A moment bootstrap for the periodic Anderson model on the simple cubic lattice at n = 5/3

Spin-½ electrons move on an infinite three-dimensional lattice. Each site i also has a second orbital, labelled i′. The bond vectors, in the lattice basis, are (1,0,0), (0,1,0), (0,0,1). Each site has six bonds.

  H = −Σ_bonds t T_ij + Σ_sites [U₂ d_i′ − v T_ii′],

with T_ij = Σ_σ (c†_iσ c_jσ + h.c.), n_i = n_i↑ + n_i↓ and d_i = n_i↑ n_i↓. Here t = 1, U₂ = 4 and v = 0.75. There are n = 5/3 electrons per site, and e is the ground-state energy per site. Which families of operators raise the lower bound on e most?

Bounds on e are rounded outwards (lower ones down, upper ones up). Gaps and percentages come from the rounded bounds.

For any operators O_a, the matrix ⟨O_a† O_b⟩ is positive semidefinite. The expectation values (moments) of a ground state averaged over the symmetries of H obey this. So the least energy of all symmetric moments that do, and that have the given density, is a lower bound, which a sum of squares certifies. Sites are named by position, so 100 is the site at (1,0,0). The equations of motion
  [c↑(111), H] = −[c↑(011) + c↑(101) + c↑(110) + c↑(112) + c↑(121) + c↑(211)] − 0.75 c↑(111′),
  [c↑(000′), H] = −0.75 c↑(000) + 4 n↓(000′) c↑(000′)
suggest which O to try.

Positive density matrices on single bonds, kept throughout, give e ≥ −6.1126. At that optimum the amplitudes g = ⟨c†_i↑ c_j↑⟩ around the unprimed orbital of a site, with j = i′ included, have Σg² = 6 × 0.4913² + 0.0751² ≈ 1.454, above Pauli's limit ⟨n↑⟩(1 − ⟨n↑⟩) = 0.499 × 0.501 ≈ 0.250. Operators are taken from windows: those of radius 0 and 1, counted in bonds, around the sites 000 001 hold 2 and 12 sites. Taking as O every c_i and c†_i in the largest window gives −2.8285. That optimum has Σg² = 6 × 0.1775² + 0.2329² ≈ 0.243. The orbital is empty, spin up, spin down or doubly occupied with probabilities 0.250, 0.256, 0.256 and 0.238, for which Cauchy–Schwarz allows 0.256(√0.250 + √0.238)² ≈ 0.250. Adding all on-site c†cc gives −2.7571.

Upper bounds come from trial states. Uncorrelated sites, filled at random so as to minimize just the on-site terms, have energy about −1.0333. A Hartree–Fock state (local spins up to 0.27 per orbital, a net spin of 0.22 per site) gives e ≤ −2.3802. Separate rods holding 1/2 of the bonds, in matrix-product states of bond dimension 50, give e ≤ −1.9322. A gap is the distance from a lower bound to −2.3802, relative to the energy −1.0333 + 2.3802 = 1.3469 gained over the uncorrelated sites.

Each round now tries every remaining family and keeps the best. One-site operators fill the window of radius 1, and the others that of radius 0, which has 1 bond. Here a pair i, j is a bond; ñ_i = n_i − 1; b_iσ = (2n_i,−σ − 1)c_iσ; S is the spin. Adjoints and all spin components are included, and an index may be primed. A ground state also has ⟨[H, O]⟩ = 0, which is tried for number-conserving O of low degree whose equation needs no new moments. Each entry is the rise of the rounded lower bound, in percent of the distance 0.3769 from −2.7571 to the upper bound, and 0 stands for anything under 0.05.
family | new moments at first | round 1 | round 2 | round 3
{n_i, n_i², S_i S_i′, c†_i c_i′, S_i, c†_i c_j} | 256 | 0 | 0 | 0
{c_i c_i, c_i c_j} | 67 | 0 | 0 | 0
ñ_i c_j | 156 | 0 | 0 | 0
S_i c_j | 188 | 0.2 | 0.4 | kept
c†_i c_j c_j | 156 | 0 | 0 | 0
S_i S_j | 0 | 0 | 0 | 0
ñ_i ñ_j | 0 | 0 | 0 | 0
{c†_i b_j, b†_i b_j} | 0 | 0 | 0 | 0
S_i b_j | 188 | 0.2 | kept | kept
ñ_i b_j | 156 | 0 | 0 | 0
⟨[H, O]⟩ = 0 | 0 | 0.1 | 0.2 | 0.3

In the ladder each row adds to those above it. The last columns are some uncertified means at one optimum. Sums and limits use their unrounded values.
added | moments | largest matrix | seconds for this solve alone | lower bound | gap | d_i′ | T_ii′ | T_ij | Σg² | its Cauchy–Schwarz limit
bonds only | 512 | 36 | 0.9 | −6.1126 | 277% | 0.002 | 0.300 | 1.965 | 1.454 | 0.250
c_i | 527 | 36 | 0.7 | −2.8285 | 33% | 0.000 | 0.932 | 0.710 | 0.243 | 0.250
on-site c†cc | 802 | 120 | 2 | −2.7571 | 28% | 0.005 | 0.761 | 0.735 | 0.239 | 0.250
S_i b_j | 990 | 128 | 3 | −2.7563 | 28% | 0.005 | 0.761 | 0.735 | 0.239 | 0.250
S_i c_j | 1162 | 136 | 3 | −2.7548 | 28% | 0.005 | 0.759 | 0.735 | 0.239 | 0.250
⟨[H, O]⟩ = 0 | 1162 | 136 | 4 | −2.7536 | 28% | 0.005 | 0.780 | 0.730 | 0.238 | 0.250
all the others at once | 2197 | 160 | 9 | −2.7533 | 28% | 0.005 | 0.780 | 0.730 | 0.238 | 0.250
A spin with six neighbours has Σ_j S_i·S_j ≥ −2. In the row 'bonds only', the unprimed orbital of a site holds a spin with probability 0.500, which allows −1.000, yet the sum is −2.173. The later rows respect this to 0.01 on that orbital.

From the bound −2.7536 after round 3, leaving out c_i costs 2.0299; on-site c†cc costs 0.0582; S_i b_j costs 0.0021; S_i c_j costs 0.0018; ⟨[H, O]⟩ = 0 costs 0.0012.

The gap 0.3731 of the best bound splits among the terms of H by the difference of their uncertified means:
term | coefficient per site | mean in the bound | in the best trial state | part of the gap
d_i′ | 4 | 0.0055 | 0.0147 | 0.037
T_ii′ | −0.75 | 0.7805 | 0.8534 | −0.055
T_ij | −3 | 0.7299 | 0.5997 | 0.391

Result: −2.7533 ≤ e ≤ −2.3802, a gap of 28%.